Landau levels with both Rashba and Dresselhaus coupling

An electron in the continuum plane has H = ½π² + 0.4(σ_xπ_y − σ_yπ_x) + 0.8(σ_xπ_x − σ_yπ_y) + σ_z, with π = p + (−y, x) for a field B = 2, Pauli matrices σ and ħ = m = e = 1. With n the Landau index, the parity (−1)ⁿσ_z is conserved. Enclose E, the second Landau level of parity +1.

Bounds, including intermediate ones, are rounded outwards (lower ones down, upper ones up). Relative gaps come from the printed numbers.

The state (n, σ_z) has energy 2(n + ½) + σ_z. The Rashba term joins (n, ↑) to (n + 1, ↓), with the squared element 2·2·0.4²(n + 1) = 0.64(n + 1). The Dresselhaus term joins (n, ↓) to (n + 1, ↑), with 2.56(n + 1). The sector is a chain with energies aᵢ and bonds bᵢ from i to i + 1:
i | n, spin | aᵢ | bᵢ²
0 | 0, ↑ | 2 | 0.64
1 | 1, ↓ | 2 | 5.12
2 | 2, ↑ | 6 | 1.92
3 | 3, ↓ | 6 | 10.24
4 | 4, ↑ | 10 | 3.2
5 | 5, ↓ | 10 | 15.36
6 | 6, ↑ | 14 | 4.48
7 | 7, ↓ | 14 | 20.48
8 | 8, ↑ | 18 | 5.76
9 | 9, ↓ | 18 | 25.6

Cutting the chain gives upper bounds. For lower bounds, Cauchy–Schwarz trades each bond b of the tail for shifts −w and −b²/w of its two sites. If the tail then stays above ε, there are at most as many levels below ε as negative pivots dᵢ = aᵢ − ε − bᵢ²/dᵢ₊₁.

Keep 4 sites, with w alternating between 1.5 and 0.52 from b₃ on. Site 4 becomes 10 − 0.52 − 10.24/1.5 ≥ 2.653, and site 5 becomes 10 − 1.5 − 3.2/0.52 ≥ 2.346. Every two sites these rise by 0.59 and 1.5. At ε = 2.302:
  d₃ = 3.698 − 1.5 ≈ 2.198
  d₂ = 3.698 − 1.92/2.198 ≈ 2.82448
  d₁ = −0.302 − 5.12/2.82448 ≈ −2.11472
  d₀ = −0.302 + 0.64/2.11472 ≈ 0.00064
With one negative pivot, E ≥ 2.302. The plain cut at ε = 2.328 has
  d₃ = 3.672
  d₂ = 3.672 − 1.92/3.672 ≈ 3.14912
  d₁ = −0.328 − 5.12/3.14912 ≈ −1.95385
  d₀ = −0.328 + 0.64/1.95385 ≈ −0.00044
With two negative pivots, E ≤ 2.328.

Keep 8 sites, with w alternating between 1.4 and 0.41 from b₇ on. Site 8 becomes 18 − 0.41 − 20.48/1.4 ≥ 2.9614285, and site 9 becomes 18 − 1.4 − 5.76/0.41 ≥ 2.5512195. Every two sites these rise by 0.34 and 0.88. At ε = 2.3046049:
  d₇ = 11.6953951 − 1.4 ≈ 10.3
  d₆ = 11.6953951 − 4.48/10.3 ≈ 11.26
  d₅ = 7.6953951 − 15.36/11.26 ≈ 6.3313
  d₄ = 7.6953951 − 3.2/6.3313 ≈ 7.18997
  d₃ = 3.6953951 − 10.24/7.18997 ≈ 2.2711889
  d₂ = 3.6953951 − 1.92/2.2711889 ≈ 2.8500229
  d₁ = −0.3046049 − 5.12/2.8500229 ≈ −2.1010817
  d₀ = −0.3046049 + 0.64/2.1010817 ≈ 0.00000010
With one negative pivot, E ≥ 2.3046049. The plain cut at ε = 2.3046077 has
  d₇ = 11.6953923
  d₆ = 11.6953923 − 4.48/11.6953923 ≈ 11.312335461
  d₅ = 7.6953923 − 15.36/11.312335461 ≈ 6.337582496
  d₄ = 7.6953923 − 3.2/6.337582496 ≈ 7.190467906
  d₃ = 3.6953923 − 10.24/7.190467906 ≈ 2.271284699
  d₂ = 3.6953923 − 1.92/2.271284699 ≈ 2.850055737
  d₁ = −0.3046077 − 5.12/2.850055737 ≈ −2.101063795
  d₀ = −0.3046077 + 0.64/2.101063795 ≈ −0.000000100
With two negative pivots, E ≤ 2.3046077.

In exact arithmetic, with gaps relative to the cyclotron energy 2:
sites | first w | lower | upper | relative gap | seconds
2 | 2.1 | 2.27 | 2.81 | 0.27 | 0.03
3 | 0.95 | 2.296 | 2.362 | 0.033 | 0.06
4 | 1.5 | 2.302 | 2.328 | 0.013 | 0.04
5 | 0.51 | 2.3045 | 2.3070 | 0.0013 | 0.04
6 | 1.4 | 2.30458 | 2.30507 | 2.5e-4 | 0.04
8 | 1.4 | 2.3046049 | 2.3046077 | 1.4e-6 | 0.04
10 | 1.4 | 2.3046051107 | 2.3046051175 | 3.4e-9 | 0.04

The eigenstate's weights on sites 0 to 7 are about 0.7826, 0.1135, 0.0715, 0.0266, 0.0053, 4.2e-4, 5.1e-5 and 2.1e-6 (uncertified). They give ⟨σ_z⟩ ≈ 0.719.

The first three levels of each parity:
parity | level | lower | upper
+1 | 1 | 0.54069 | 0.54070
+1 | 2 | 2.30460 | 2.30461
+1 | 3 | 3.80377 | 3.80378
−1 | 1 | −0.60189 | −0.60188
−1 | 2 | 2.13324 | 2.13325
−1 | 3 | 4.73603 | 4.73604
The ground level has parity −1, and the first gap lies between 1.14257 and 1.14259, against 2 without spin–orbit coupling.